The transverse-field Ising model on a triangulated polyhedron with 10 vertices, at Γ = 1.5

With Pauli matrices on 10 sites, H = C − Γ Σ Xᵢ and C = Σ J ZᵢZⱼ over 24 bonds:
J = 2 on 2–3, 3–9, 4–6, 4–9, 9–10
J = 1 on 1–2, 1–4, 1–6, 4–5, 5–7, 5–9, 6–8, 7–8, 8–10
J = −1 on 1–10, 2–4, 2–10, 3–4, 3–10, 5–6, 6–7, 6–10, 7–9, 8–9
Bound the lowest energy E₀.

Bounds are rounded outwards (lower ones down, upper ones up), and the values g(b) are rounded down before they are summed. Errors come from the printed bounds.

C is least, −15, in 4 configurations, such as {2,4,8,9} down, which frustrates 1–6, 2–10, 3–4, 4–9, 5–7, 7–9. So −15 − 10×1.5 = −30 ≤ E₀ ≤ −15. Give each site half of its bonds' energy, of size at most ½Σ|J|. Xᵢ anticommutes with that, so E₀ ≥ −4×√(1.5² + 2²) − √(1.5² + 2.5²) − √(1.5² + 3²) − 2×√(1.5² + 3.5²) − √(1.5² + 4²) − √(1.5² + 4.5²) ≥ −32.901. That ignores frustration. Sharing out only 0.3C, and bounding the rest by C's minimum, E₀ ≥ −0.7×15 − 4×√(1.5² + 0.6²) − √(1.5² + 0.75²) − √(1.5² + 0.9²) − 2×√(1.5² + 1.05²) − √(1.5² + 1.2²) − √(1.5² + 1.35²) ≥ −27.990.

No off-diagonal element is positive, so E₀ ≥ min Hψ/ψ over configurations, for any ψ > 0 (Barta). Take ψ = r^(C/2) with r = 0.795. If flipping site i raises C by 2bᵢ, then Hψ/ψ = Σ g(bᵢ) with g(b) = −b/2 − 1.5×0.795ᵇ, which is at least −4.691 at b = 9, −4.24 at 8, −3.802 at 7, −3.379 at 6, −2.977 at 5, −2.6 at 4, −2.254 at 3, −1.949 at 2, −1.693 at 1, −1.5 at 0, −1.387 at −1, −1.374 at −2, −1.486 at −3, −1.756 at −4, −2.224 at −5, −2.942 at −6, −3.974 at −7, −5.401 at −8, −7.325 at −9. The worst configuration at each value of C:
C | configurations | down spins of the worst | Hψ/ψ
−15 | 4 | {2,4,8,9} | 2g(5) + 2g(4) + 2g(3) + 3g(2) + g(0) ≥ −23.009
−13 | 16 | {2,6,7,8,9} | g(9) + g(6) + g(3) + 3g(2) + 2g(1) + 2g(0) ≥ −22.557
−11 | 48 | {2,7,8,9} | g(9) + g(6) + g(5) + 2g(2) + g(1) + 2g(0) + g(−1) + g(−2) ≥ −22.399
−9 | 58 | {7,8,9} | g(9) + g(7) + 3g(2) + 2g(0) + 2g(−1) + g(−2) ≥ −21.488
−7 | 66 | {2,5,7,8,9} | g(7) + g(6) + g(5) + g(2) + g(1) + 2g(0) + 2g(−2) + g(−3) ≥ −21.034
−5 | 94 | {5,7,8,9} | 2g(7) + 3g(2) + g(−1) + 3g(−2) + g(−3) ≥ −20.446
−3 | 94 | {2,5,7,9} | g(6) + g(5) + g(3) + g(1) + 3g(0) + 2g(−2) + g(−5) ≥ −19.775
−1 | 120 | {1,2,4,6,7,8,9} | g(5) + g(4) + 2g(2) + 2g(1) + g(0) + 2g(−4) + g(−5) ≥ −20.097
1 | 120 | {1,4,6,7,8,9} | g(5) + g(3) + 2g(2) + 2g(0) + g(−1) + g(−2) + g(−5) + g(−6) ≥ −20.056
3 | 108 | {2,8} | 3g(2) + 3g(1) + g(0) + g(−2) + g(−6) + g(−7) ≥ −20.716
5 | 108 | {2,6,7,8} | 2g(2) + 2g(1) + g(0) + g(−1) + 3g(−2) + g(−9) ≥ −21.618
7 | 74 | {2,7,8} | g(2) + 2g(1) + 3g(0) + g(−1) + g(−2) + g(−6) + g(−9) ≥ −22.863
9 | 66 | {7,8} | g(3) + 2g(0) + 2g(−1) + 3g(−2) + g(−4) + g(−9) ≥ −21.231
11 | 38 | {2,3,7,8} | 3g(0) + 2g(−1) + 2g(−2) + g(−3) + g(−5) + g(−8) ≥ −19.133
13 | 6 | {1,2,3,6} | g(0) + 2g(−1) + 4g(−2) + g(−4) + g(−5) + g(−7) ≥ −17.724
15 | 4 | {1,2,3,4,6,9} | g(0) + 2g(−2) + 3g(−3) + 3g(−4) + g(−5) ≥ −16.198
So Barta's bound is E₀ ≥ −23.009.

The eigenvector certifies −20.80636 ≤ E₀ ≤ −20.80635. It has mean X ≈ 0.71, and weight ≈ 0.15 on the 4 minima of C. Optimized Barta and Rayleigh bounds, with sizes counted after symmetry, and errors from that upper end relative to the 5.80635 that it gains below −15:
  log ψ ∝ C (1 parameter): −22.986 (38%) and −20.589 (3.7%)
  a weight per bond (24 parameters): −21.815 (17%) and −20.723 (1.4%)
  + ZᵢZⱼ at distance 2 (44 parameters, 0.1 s): −21.426 (11%) and −20.780 (0.45%)
  + all ZᵢZⱼ (45 parameters): −21.407 (10%) and −20.780 (0.45%)
  + any function of each bᵢ (82 parameters, 0.4 s): −20.955 (2.6%) and −20.8024 (0.068%)
Minimizing ⟨H⟩ subject only to ⟨O†O⟩ ≥ 0 needs no enumeration. It gives −21.732 (16%; 145 moments) with O spanned by 1 and single Paulis and −21.718 (16%; 482 moments) with bond ZZ too.

The two simple lower bounds at other fields, each retuned, with wC shared out among the sites and the rest bounded by C's minimum:
Γ | w | anticommutation ≥ | r | Barta ≥ | E₀ ≤
0.25 | 0.05 | −17.17 | 0.63 | −15.81 | −15.34
1 | 0.2 | −23.66 | 0.7522 | −19.68 | −17.69
3 | 0.6 | −40.98 | 0.8653 | −35.10 | −33.23
10 | 1 | −104.47 | 0.9514 | −101.79 | −100.98